Sum-rule bounds on the π polarizability of CH₂CHCHCHO

C₄H₅O is the planar all-trans zigzag CH₂–CH–CH–CH–O, numbered 1 to 5 in that order. Its chain bonds lie in the yz plane at ±30° to +y, with the even atoms towards +z, and all its angles are 120°. It has C1–C2 = 1.38, C2–C3 = 1.41, C3–C4 = 1.45, C4–O5 = 1.23 and C–H = 1.09 Å. Ĥ is the Coulomb Hamiltonian of 5 π electrons (32 more are frozen) in 5 orbitals: π₁² π₂² π₃¹ of Hartree–Fock (ROHF) in cc-pVDZ, and the 2 virtual π combinations closest to the STO-3G space. Its rounded integrals define a finite-basis problem, not the continuum one. Energies are in Eh, with totals counted from E(ROHF) = −229.194 Eh. The spin-averaged Fock levels are π₁ −0.525 (52% on O5), π₂ −0.424 (45% on C2), π₃ −0.142 (59% on C3), π₄ 0.237 (34% on C4) and π₅ 0.361. Percentages are uncertified weights of orbitals on atoms and, below, of vectors in excitations i → a of the ROHF determinant (only the largest are listed).

ψ is the lowest of 75 ²A″ states (in Cs). An excited state n, at ω above it, has strength s = |⟨n|Y|ψ⟩|², where Y sums the electrons' coordinates. Bound α_yy = 2Σs/ω, and likewise α_zz, in atomic units, from the sums m_k = Σsωᵏ, which are expectation values in ψ, and a sharp floor under ω. Bounds are rounded outwards. Widths are taken from the printed bounds; other table entries, intermediate steps and diagnostics use unrounded values.

Y takes ψ into 74 excited ²A″ states, as 40% π₂ → π₃, 37% π₃ → π₄ and 7.0% π₁ → π₄. The lowest (55% π₂ → π₃) has ω ≥ Δ = 0.137. Both ψ and Δ come from an untimed diagonalization, and are then verified. The sums are m₀ = 5.31473, m₁ = 1.79066, m₂ = 0.643791 and m₃ = 0.252566. Putting every ω at Δ gives Unsöld's α_yy ≤ 2m₀/Δ = 10.629/0.137 ≈ 77.6. The mean is a₁ = m₁/m₀ = 0.33692, so by convexity α_yy ≥ 10.629/0.33692 ≈ 31.5. With the variance b₁² = m₂/m₀ − a₁² ≈ 0.00762, the worst case is a 2×2 matrix with elements a₁, b₁ and a* that has one level at Δ. That needs a* = 0.137 + 0.00762/(0.33692 − 0.137) ≈ 0.1751, so α_yy ≤ 10.629/(0.33692 − 0.00762/0.1751) ≈ 36.3. From m₃ the true element is a₂ ≈ 0.5440, and 10.629/(0.33692 − 0.00762/0.5440) ≈ 32.9 is a lower bound again. In general the sums through m_2k fix k Lanczos steps, and α_yy = 2m₀/(a₁ − b₁²/(a₂ − b₂²/…)). As the derivatives of 1/ω alternate in sign, this is too low when cut off after a_k (Gauss), and too high when closed by the a* that puts a pole at Δ (Radau):
k | a_k | b_k | a* | α_yy ≥ | ≤ | width/middle
1 | 0.3369 | 0.08727 | 0.1751 | 31.5 | 36.3 | 14%
2 | 0.5440 | 0.3008 | 0.3822 | 32.9 | 34.1 | 3.6%
3 | 0.6723 | 0.3822 | 0.6404 | 33.39 | 33.80 | 1.2%
4 | 0.8123 | 0.3786 | 0.9708 | 33.65 | 33.77 | 0.36%
5 | 1.122 | 0.3940 | 1.165 | 33.747 | 33.764 | 0.050%
6 | 1.408 | 0.4452 | 0.9509 | 33.7603 | 33.7631 | 0.0083%

The 6 steps take 0.6 ms. At k = 2, Gauss puts the rounded strengths 4.689 at 0.305 and 0.625 at 0.576, and Radau 0.376 at 0.137, 4.813 at 0.341 and 0.126 at 0.785. The uncertified spectrum's main lines are 0.270 at 0.137 (55% π₂ → π₃), 4.51 at 0.324 (55% π₃ → π₄) and 0.263 at 0.506 (47% π₂ → π₄). Radau's pole at Δ gives 16% of its bound, and the real level 12% of α_yy. The upper side has 26% of the unrounded slack. The oscillator strengths sum to 2m₁ = 3.58, against 5 active electrons.

Z takes ψ into 74 excited ²A″ states, as 33% π₁ → π₅, 25% π₂ → π₄ and 21% π₂ → π₅. The lowest (55% π₂ → π₃) has ω ≥ Δ = 0.137. Here m₀ = 1.140, so α_zz ≤ 2.279/0.137 ≈ 16.7, and then:
k | a_k | b_k | a* | α_zz ≥ | ≤ | width/middle
1 | 0.5684 | 0.1025 | 0.1613 | 4.00 | 4.53 | 12%
2 | 0.5815 | 0.3069 | 0.3612 | 4.14 | 4.26 | 2.9%
3 | 0.7132 | 0.4073 | 0.6083 | 4.181 | 4.222 | 0.98%
4 | 0.8890 | 0.4780 | 0.9512 | 4.202 | 4.218 | 0.38%
5 | 1.351 | 0.5235 | 0.8222 | 4.2110 | 4.2156 | 0.11%

By each table's last row, the difference α_yy − α_zz lies in [29.5447, 29.5521], and its sign is settled at k = 1. At a frequency ν < 0.137, 2/ω becomes 1/(ω − ν) + 1/(ω + ν). At k = 6, the ν² coefficient of α_yy lies in [479.4, 481.0], and α_yy(ν) in:
ν | k = 1 | k = 2 | k = 6
0.041 | [32.0, 37.8] | [33.4, 35.1] | [34.6074, 34.6134]
0.082 | [33.5, 44.4] | [35.3, 38.9] | [37.867, 37.904]
0.12 | [36.1, 79.9] | [38.6, 56.2] | [50.42, 51.21]

Changing C2–C3 from 1.41 Å, with new orbitals:
C2–C3 | Δ | m₀ | a₁ | b₁ | α_yy at k = 1 | at k = 6
1.20 Å | 0.168 | 4.810 | 0.3707 | 0.0860 | [25.9, 28.8] | [27.1176, 27.1215]
1.60 Å | 0.146 | 4.772 | 0.3591 | 0.0930 | [26.5, 30.6] | [28.4170, 28.4223]
1.70 Å | 0.155 | 4.492 | 0.3732 | 0.0928 | [24.0, 27.4] | [25.6369, 25.6410]

So α_yy is higher at 1.41 Å than at any other value shown.